Five strictly correlated electrons in a Gaussian dot with a power-law core

In the continuous plane, five electrons have a density ρ that is the sum of a part ∝ (1 + r²/4)⁻⁵, holding 3, and a part ∝ exp(−r²/25), holding 2. Pairs at distance d repel with w = 1/d. V is the least mean repulsion of any plan, a joint distribution of the 5 positions with density ρ.

Bounds on V are rounded outwards (lower ones down, upper ones up), and percentages come from the printed numbers unless stated otherwise.

A first bound uses only ∫r²ρ = 3·(4/3) + 2·25 = 54. As Σ_{i<j} d² = 5Σ|r_i|² − |Σr_i|², the mean d² of the 10 pairs is at most (1/2)·54 = 27, and since w is falling and convex in d², V is at least 10 times w at that d²: V ≥ 1.92.

Upper bounds. The mean number N(r) within r is 1, 2, … at r = 0.639, 1.07, 1.85, 4.17. Cut ρ into 2000 thin annuli of equal weight, deal them into 400 equally likely configurations, optimize each one's angles and rotate it at random. Placing electrons at N(r) = t, 1 + t, 2 + t, … for 0 < t < 1 gives V ≤ 3.7240, the zigzag t, 2 − t, 2 + t, 4 − t, 4 + t gives 3.6475, and annealing the deal gives 3.6289 (2 s).

Lower bounds. Suppose w ≥ g = u(r) + u(r′) + Σ_{l≤L} K_l(r, r′) cos lθ at all radii and mutual angles θ, where each kernel K_l is positive semidefinite. Summed over all pairs and self-pairs, its term is a sum of squared multipole moments, which average at least those of ρ (zero for l > 0). So V ≥ 4∫ρu + ½∬ρρK₀ − ½Σ∫ρK_l(r, r). A semidefinite program finds g in 18 radial splines, and interval arithmetic checks it everywhere, lowering it slightly where needed. Gaps to the best plan are relative to its repulsion:
L | unknowns | V ≥ | gap | time | g at r = r′ = 1.4
0 | 171 | 3.1905 | 12% | 3 s | 0.357
1 | 342 | 3.6107 | 0.50% | 4 s | 0.486 + 0.148 cos θ
2 | 513 | 3.6254 | 0.096% | 6 s | 0.516 + 0.184 cos θ + 0.023 cos 2θ
3 | 684 | no gain | 0.096% | 8 s | 0.515 + 0.184 cos θ + 0.023 cos 2θ
4 | 855 | 3.6255 | 0.094% | 8 s | 0.515 + 0.184 cos θ + 0.023 cos 2θ
Terms of g under 0.0005 in size are left out.

So 3.6255 ≤ V ≤ 3.6289. What follows is uncertified. In the best plan, multipole fluctuations account for 8% of the unrounded gap (l = 0), 18% (l = 1), 12% (l = 2), 3% (l = 3) and 5% (l = 4). The rest is any other l, w − g on the plan's pairs, and discretization.

The bound's derivative approximates the Kantorovich potential v = δV/δρ; a trap −v would balance the repulsion. The last three columns are averages over the best plan, for an electron at r and for the count within r:
r | N(r) | ρ | v − v(7.6) | r² × outward force | distance to nearest neighbour | count's variance
0.26 | 0.20 | 0.90 | 2.37 | 0.04 | 1.2 | 0.16
0.47 | 0.60 | 0.76 | 2.23 | 0.18 | 1.2 | 0.24
0.67 | 1.08 | 0.59 | 2.05 | 0.42 | 1.2 | 0.07
0.87 | 1.56 | 0.43 | 1.86 | 0.70 | 1.2 | 0.25
1.1 | 2.05 | 0.28 | 1.66 | 1.04 | 1.4 | 0.21
1.4 | 2.54 | 0.15 | 1.42 | 1.44 | 1.5 | 0.27
1.8 | 2.96 | 0.072 | 1.15 | 1.86 | 1.7 | 0.09
2.7 | 3.46 | 0.024 | 0.746 | 2.56 | 2.4 | 0.25
4 | 3.94 | 0.014 | 0.408 | 3.14 | 3.4 | 0.06
5.5 | 4.40 | 0.0076 | 0.183 | 3.57 | 4.9 | 0.24
7.6 | 4.80 | 0.0025 | 0 | 3.78 | 6.7 | 0.16

How closely the rounded series for g follow w at r = r′ = 1.4 (rounded and not yet lowered, they can slightly exceed it):
θ | w | L = 1 | L = 2 | L = 4
15° | 2.736 | 0.629 | 0.714 | 0.713
30° | 1.380 | 0.614 | 0.687 | 0.686
45° | 0.933 | 0.591 | 0.646 | 0.645
60° | 0.714 | 0.560 | 0.597 | 0.596
75° | 0.587 | 0.524 | 0.544 | 0.543
90° | 0.505 | 0.486 | 0.493 | 0.492
105° | 0.450 | 0.448 | 0.448 | 0.447
120° | 0.412 | 0.412 | 0.413 | 0.412
150° | 0.370 | 0.358 | 0.368 | 0.367
180° | 0.357 | 0.338 | 0.355 | 0.354

Each program's dual is a relaxed pair distribution. In any plan 5 + 2⟨Σ_{i<j} cos lθ⟩ is a mean square, but these distributions need to keep it nonnegative only for l ≤ L:
l | L = 1 | L = 2 | L = 4 | plan
1 | 0.6 | 0.2 | 0.2 | 0.1
2 | −8 | 2.7 | 2.6 | 3
3 | 11 | 8 | 7 | 11
4 | 11 | 8 | 6 | 4
5 | 1.6 | 2.9 | −0.4 | 1.1
6 | 4 | 12 | 8 | 8

Some of the plan's configurations, as radii and angles from the outermost, with their repulsion before rounding:
8.6 at 0°, 2.0 at 134°, 1.6 at 261°, 1.1 at 17°, 0.18 at 176°: repulsion 3.52
7.0 at 0°, 2.6 at 153°, 1.3 at 282°, 0.99 at 36°, 0.32 at 173°: repulsion 3.59
5.9 at 0°, 2.8 at 137°, 1.4 at 274°, 0.82 at 26°, 0.43 at 171°: repulsion 3.65
5.0 at 0°, 3.2 at 133°, 1.3 at 272°, 0.72 at 24°, 0.52 at 168°: repulsion 3.71
4.4 at 0°, 3.8 at 138°, 1.2 at 267°, 0.67 at 21°, 0.60 at 157°: repulsion 3.71